When does a Dirac level dive? Critical couplings of a uniform ball of charge

In the continuum in three dimensions (ħ = c = 1, unit mass), the radial Dirac equations are G′ + κG/r = (1 + E − V)F and F′ − κF/r = (1 − E + V)G. Here V = −ζf, with f = (3 − r²/0.09)/0.6 for r < 0.3 and 1/r beyond. For κ = −1, 1 and −2, bound the ζ at which the lowest level reaches the lower continuum, E = −1. Errors are relative to that ζ.

Bounds are rounded outwards (lower ones down, upper ones up). Errors come from the printed numbers.

At E = −1, eliminating F leaves the form ∫[(G′ + κG/r)²/(ζf) + (2 − ζf)G²] dr, which is positive until the level dives. Completing the square with any y(r) gives ζ ≥ inf L, where L = (2 + y′ − 2κy/r)/((1 + y²)f). Setting the form to zero for a trial G, with averages in G², gives ζ ≤ (1 + √(1 + PK))/P, with P = ⟨f⟩ and K = ⟨(G′/G + κ/r)²/f⟩. From a simple start, and with coefficients from convex optimization, each step adds the term that does best and can be rounded and proved in interval arithmetic, with near ties going to the shorter formula. A few of the others, picked by rank, are compared with it, using unrounded and uncertified optima. The tables give L at a few radii, the lower bound's error, and the time to round and prove it. Errors are measured from the middle of a validated node count's interval.

Take κ = −1.
1. With y = 0.8, L = (2 + 1.6/r)/(1.64f) ≥ 1.32, tightest at r ≈ 0.27.
2. Adding r/(1 + r²) removes 85% of the error. That gain would be 96% as large with r/√(0.25 + r²) and 52% with √r. The constant drops out. With y = 2.56r/(1 + r²), y′ + 2y/r = 2.56(3 + r²)/(1 + r²)² and L ≥ 1.706, tightest at r ≈ 0.26 and 0.84.
A node count gives 1.7742 < ζ < 1.7743.
step | L(0.06) | L(0.18) | L(0.33) | L(0.64) | L(1) | error | time
1 | 3.54 | 1.51 | 1.38 | 1.76 | 2.20 | 26% | 10 ms
2 | 1.908 | 1.759 | 1.769 | 1.740 | 1.728 | 3.8% | 40 ms
G = r e^(−3.5r) has P ≈ 2.79874 and K = ⟨3.5²/f⟩ ≈ 5.43868, so ζ ≤ 1.797 (1.3%). G = r² e^(−7.8√r) has P ≈ 2.76259 and K = ⟨(1/r − 3.9/√r)²/f⟩ ≈ 5.26489, so ζ ≤ 1.790 (0.89%).

Take κ = 1.
1. With y = −0.8, L = (2 + 1.6/r)/(1.64f) ≥ 1.32, tightest at r ≈ 0.27.
2. Adding 1/(0.01 + r) removes 93% of the error. That gain would be 96% as large with r/(0.05 + r). With y = 0.42 − 0.355/(0.01 + r), y′ − 2y/r = −0.84/r + 71(1 + 150r)/(r(1 + 100r)²) and L ≥ 2.035, tightest at r ≈ 0.24 and 0.66.
3. Adding r e^(−2r) removes 38% of the error. That gain would be 52% as large with r/(0.25 + r²). With y = 0.85 − 0.382/(0.01 + r) − 1.82r e^(−2r), y′ − 2y/r = −1.7/r + 76.4(1 + 150r)/(r(1 + 100r)²) + 1.82(1 + 2r)e^(−2r) and L ≥ 2.056, tightest at r ≈ 0.27 and 0.79.
A node count gives 2.0897 < ζ < 2.0898.
step | L(0.06) | L(0.16) | L(0.31) | L(0.59) | L(1) | error | time
1 | 3.54 | 1.62 | 1.35 | 1.70 | 2.20 | 37% | 10 ms
2 | 2.055 | 2.052 | 2.083 | 2.045 | 2.201 | 2.6% | 90 ms
3 | 2.063 | 2.120 | 2.083 | 2.071 | 2.065 | 1.6% | 0.2 s
G = r² e^(−4.7r) has P ≈ 2.23419 and K = ⟨(3/r − 4.7)²/f⟩ ≈ 5.86428, so ζ ≤ 2.129 (1.9%). G = r^(7/2) e^(−11√r) has P ≈ 2.19221 and K = ⟨(4.5/r − 5.5/√r)²/f⟩ ≈ 5.48313, so ζ ≤ 2.103 (0.63%).

Take κ = −2.
1. With y = 0.9, L = (2 + 3.6/r)/(1.81f) ≥ 2.31, tightest at r ≈ 0.28.
2. Adding r/(0.01 + r²) removes 85% of the error. That gain would be 96% as large with r/√(0.25 + r²). With y = 1.53 − 0.245r/(0.01 + r²), y′ + 4y/r = 6.12/r − 122.5(1 + 60r²)/(1 + 100r²)² and L ≥ 2.672, tightest at r ≈ 0.29 and 0.54.
3. Adding r e^(−20r) removes 29% of the error. That gain would be 98% as large with r/(0.04 + r²). With y = 1.6 − 0.284r/(0.01 + r²) + 16r e^(−20r), y′ + 4y/r = 6.4/r − 142(1 + 60r²)/(1 + 100r²)² + 80(1 − 4r)e^(−20r) and L ≥ 2.69, tightest at r ≈ 0.28 and 0.65.
A node count gives 2.7335 < ζ < 2.7336.
step | L(0.1) | L(0.22) | L(0.37) | L(0.65) | L(1) | error | time
1 | 4.36 | 2.47 | 2.40 | 2.71 | 3.09 | 15% | 10 ms
2 | 2.698 | 2.813 | 2.686 | 2.680 | 2.780 | 2.3% | 0.1 s
3 | 2.817 | 2.743 | 2.732 | 2.693 | 2.757 | 1.6% | 0.1 s
G = r² e^(−5.9r) has P ≈ 2.69535 and K = ⟨5.9²/f⟩ ≈ 15.0332, so ζ ≤ 2.762 (1.0%). G = r^(7/2) e^(−12√r) has P ≈ 2.53219 and K = ⟨(1.5/r − 6/√r)²/f⟩ ≈ 13.5784, so ζ ≤ 2.745 (0.42%).

The local and trial bounds alone prove that κ = −1 dives before κ = 1, and prove that κ = 1 dives before κ = −2.